Bounds on the lowest ²B₂ and ⁴B₂ levels of three electrons on charges 3/2, 3/2 and 1 (equilateral triangle, R = 1.25 bohr)

Three electrons move in the continuum around fixed point charges: X(1), X(2) and X(3) form an equilateral triangle of side R, where R = 1.25. In atomic units Ĥ = h₁ + h₂ + h₃ + 1/r₁₂ + 1/r₁₃ + 1/r₂₃, with h = −∇²/2 − (3/2)/r_X(1) − (3/2)/r_X(2) − 1/r_X(3). Energies omit the Coulomb energy among the centres, 2·(3/2)/1.25 + (9/4)/1.25 = 4.2. The point group is C2v, with X(1) at (0, 0.63, −0.27), X(2) at (0, −0.63, −0.27) and X(3) at (0, 0, 0.81). In each of the sectors ²B₂ (transforming like y) and ⁴B₂, the levels are E₀ ≤ E₁ ≤ …, with each multiplet counted once. Enclose E₀.

Bounds are rounded outwards (lower ones and ρ down, upper ones up). Percentage gaps come from the printed numbers.

The simplest bound unites the centres. With the hydrogen-like g_A = −∇²/2 − 4/r_A, h = (3/8)g_X(1) + (3/8)g_X(2) + (1/4)g_X(3), so dropping the repulsion and filling each g's shells gives at least −18 for doublets (1s² 2s) and −12 for quartets (1s 2s 2p). The states of h below −0.37 are counted by the eigenvalues above 1 of its Birman–Schwinger kernel. Expanding that in 1518 Sturmians, with a bound on the rest, shows that eigenvalue number 31 is at most 0.951, so there are only 30: 13×a₁ + 7×b₂ + 7×b₁ + 3×a₂. Gaussian orbitals |i⟩ approximate those, and 4×a₁ + 2×b₂ + a₂ + 2×b₁ more allow for correlation. Bounds on their residuals prove h ≥ Σ eᵢ|i⟩⟨i| − 0.37(1 − P), where P projects on all 39. These are the main ones used below, with their radius about the centre of charge, their mean inverse distance from each kind of centre (which shows where they sit) and their e:

orbital | √⟨r²⟩ | ⟨1/r_X(1)⟩ | ⟨1/r_X(3)⟩ | e
1a₁ | 0.956 | 1.31 | 1.02 | −3.464
1b₂ | 1.34 | 1.18 | 0.71 | −2.166
2a₁ | 1.51 | 0.77 | 1.16 | −1.897
1b₁ | 1.78 | 0.67 | 0.64 | −1.557
3a₁ | 2.5 | 0.54 | 0.48 | −1.267
2b₂ | 2.8 | 0.49 | 0.47 | −0.954
4a₁ | 2.7 | 0.50 | 0.49 | −0.952
3b₂ | 3.2 | 0.44 | 0.37 | −0.879
1a₂ | 2.9 | 0.43 | 0.40 | −0.871
5a₁ | 2.9 | 0.41 | 0.42 | −0.854

Without repulsion a configuration has its bare energy, the sum of its e. Bazley's projection restores part of the repulsion: by Cauchy–Schwarz, 1/r₁₂ is at least the operator that is (Q r₁₂ Q)⁻¹ on a set Q of orbital pairs and 0 elsewhere. One use of it is to split Ĥ into pairs, as half the sum of hᵢ + hⱼ + 2/rᵢⱼ. Each term is then above −4.422 (³B₂) as a triplet and −5.176 (¹A₁) as a singlet. That gives (3/4)(−4.422 − 5.176) ≥ −7.199 for doublets, which have on average 3/2 pairs of each kind, and (3/2)(−4.422) ≥ −6.633 for quartets, whose three pairs are all triplets. With the three projected repulsions kept together, a state with an electron outside P is only known to lie above the other two electrons' bound plus that electron's −0.37. That is a ceiling on the bounds, at −5.999 − 0.37 = −6.369 for doublets and −5.004 − 0.37 = −5.374 for quartets. With all pairs in Q, the sectors with the lowest bounds are:

sector | lowest configuration | bare | configurations | E₀ ≥
²B₂ | (1a₁)² 1b₂ | −3.464 − 3.464 − 2.166 = −9.094 | 4938 | −6.834
²A₁ | (1a₁)² 2a₁ | −3.464 − 3.464 − 1.897 = −8.825 | 5306 | −6.691
²B₁ | (1a₁)² 1b₁ | −3.464 − 3.464 − 1.557 = −8.485 | 4938 | −6.505
²A₂ | (1a₁)² 1a₂ | −3.464 − 3.464 − 0.871 = −7.799 | 4578 | ceiling
⁴B₂ | 1a₁ 1b₂ 2a₁ | −3.464 − 2.166 − 1.897 = −7.527 | 2298 | −5.793
⁴A₂ | 1a₁ 1b₂ 1b₁ | −3.464 − 2.166 − 1.557 = −7.187 | 2213 | −5.559
⁴B₁ | 1a₁ 2a₁ 1b₁ | −3.464 − 1.897 − 1.557 = −6.918 | 2298 | ceiling
⁴A₁ | 1a₁ 2a₁ 3a₁ | −3.464 − 1.897 − 1.267 = −6.628 | 2330 | ceiling

The next bare energies in ²B₂ are (1a₁)² 2b₂ at −7.882, (1a₁)² 3b₂ at −7.807 and 1a₁ 1b₂ 2a₁ at −7.527. The next bare energies in ⁴B₂ are 1a₁ 1b₂ 3a₁ at −6.897, 1a₁ 1b₂ 4a₁ at −6.582 and 1a₁ 1b₂ 5a₁ at −6.484. With Q limited to pairs of the lowest orbitals (44 s in all), the ceiling and the first two levels' bounds are:

orbitals | ²B₂ ceiling | E₀ ≥ | E₁ ≥ | ⁴B₂ ceiling | E₀ ≥ | E₁ ≥
2 | −6.468 | −7.053 | −6.998 | −5.732 | −6.955 | −6.325
3 | −6.457 | −7.042 | −6.988 | −5.427 | −6.325 | −6.010
4 | −6.453 | −7.038 | −6.984 | −5.427 | −6.325 | −6.010
6 | −6.434 | −6.959 | −6.944 | −5.414 | −5.997 | −5.899
9 | −6.432 | −6.945 | −6.589 | −5.408 | −5.893 | −5.873
13 | −6.428 | −6.940 | −6.585 | −5.407 | −5.856 | −5.688
30 | −6.419 | −6.924 | ceiling | −5.401 | −5.845 | −5.527
34 | −6.415 | −6.903 | ceiling | −5.395 | −5.824 | −5.518
39 | −6.369 | −6.834 | ceiling | −5.374 | −5.793 | −5.489

For a normalized ψ of K symmetrized correlated Gaussians, λ = ⟨Ĥ⟩ is an upper bound and r = (Ĥ − λ)ψ is the residual. If λ < ρ ≤ E₁, then (Ĥ − E₀)(Ĥ − ρ) ≥ 0, which gives Temple's E₀ ≥ λ − ‖r‖²/(ρ − λ). Even with half its kinetic energy, h is certified to stay above −4.7. So with T the electrons' kinetic energy and any s > 0, Ĥ + c ≥ (T + s)/2 for c = 14.1 + s/2. Dividing the product by Ĥ + c discounts the residual's short wavelengths, and gives the weighted bound E₀ ≥ λ − μ(ρ + c)/(ρ − λ) for a certified μ ≥ 2⟨r|(T + s)⁻¹|r⟩. Both norms are rounded up far enough to cover the rounding of λ.

²B₂ has ρ = −6.369, s = 2 and c = 15.1:

K | λ | ‖r‖² | μ | Temple's bound | weighted bound | seconds
2 | −6.581 | 4.85 | 0.279 | −29.5 | −18.072 | 0.2
4 | −6.648 | 4.18 | 0.189 | −21.7 | −12.563 | 0.4
8 | −6.717 | 2.88 | 0.0787 | −15.00 | −8.692 | 0.9
16 | −6.742 | 2.14 | 0.0368 | −12.48 | −7.604 | 2.5
32 | −6.755 | 1.31 | 0.0122 | −10.15 | −7.031 | 7.5
64 | −6.7599 | 0.742 | 0.00407 | −8.66 | −6.8509 | 24
128 | −6.7612 | 0.412 | 0.00112 | −7.82 | −6.7862 | 86

In the last row ρ − λ = 0.3922, so the weighted bound subtracts 0.00112·8.731/0.3922 ≤ 0.0250.

⁴B₂ has ρ = −5.489, s = 5 and c = 16.6:

K | λ | ‖r‖² | μ | Temple's bound | weighted bound | seconds
2 | −5.499 | 4.27 | 0.219 | −432.5 | −248.830 | 0.2
4 | −5.628 | 3.79 | 0.155 | −32.9 | −18.018 | 0.6
8 | −5.707 | 2.87 | 0.0786 | −18.9 | −9.714 | 1.3
16 | −5.743 | 1.92 | 0.0356 | −13.31 | −7.301 | 3.2
32 | −5.759 | 1.19 | 0.0123 | −10.17 | −6.266 | 8.8
64 | −5.765 | 0.689 | 0.00354 | −8.27 | −5.908 | 26
128 | −5.7667 | 0.388 | 0.000974 | −7.17 | −5.8057 | 97

In the last row ρ − λ = 0.2777, so the weighted bound subtracts 0.000974·11.111/0.2777 ≤ 0.0390.

Here are the lower bounds together. In brackets is each one's gap to the best upper bound, relative to the ionization energy (the ion's ground energy, from a separate trial function, less this level's upper bound: −5.957 + 6.761 = 0.804 for ²B₂) and the mean electron repulsion (1.609 for ⁴B₂).

method | ²B₂ | ⁴B₂
united centres | −18 (1398%) | −12 (387%)
bare | −9.094 (290%) | −7.527 (109%)
pairs | −7.199 (54%) | −6.633 (54%)
Bazley, 39 orbitals | −6.834 (9.1%) | −5.793 (1.6%)
Temple | −7.82 (132%) | −7.17 (87%)
weighted | −6.7862 (3.1%) | −5.8057 (2.4%)
E₀ ∈ | [−6.7862, −6.7612] | [−5.793, −5.7667]

⁴B₂ − ²B₂ is in [0.9682, 1.0195], and the first row whose bound on ⁴B₂ proves that order is "pairs". Adding 4.2 for the centres puts ²B₂ above −2.587, at least 0.163 above separated centres with one 1s electron on a charge 3/2, one 1s electron on another charge 3/2 and one 1s electron on a charge 1 (−9/8 − 9/8 − 1/2 = −2.75). Adding 4.2 for the centres puts ⁴B₂ above −1.593, at least 1.157 above separated centres with one 1s electron on a charge 3/2, one 1s electron on another charge 3/2 and one 1s electron on a charge 1. The lowest doublet is ²B₂, as the same methods give ²A₁ ≥ −6.691, ²B₁ ≥ −6.505 and at least −6.369 in every other sector. The lowest quartet is ⁴B₂, as the same methods give ⁴A₂ ≥ −5.559 and at least −5.374 in every other sector. The last trial functions have these means, which are not bounds (Σ runs over the electrons or their pairs, and equivalent centres are averaged):

state | kinetic energy | r₁₂ | Σ1/rᵢⱼ | Σ1/r_X(1) | Σ1/r_X(3)
²B₂ | 3.709 | 1.85 | 2.068 | 3.311 | 2.606
⁴B₂ | 4.040 | 2.18 | 1.609 | 2.942 | 2.589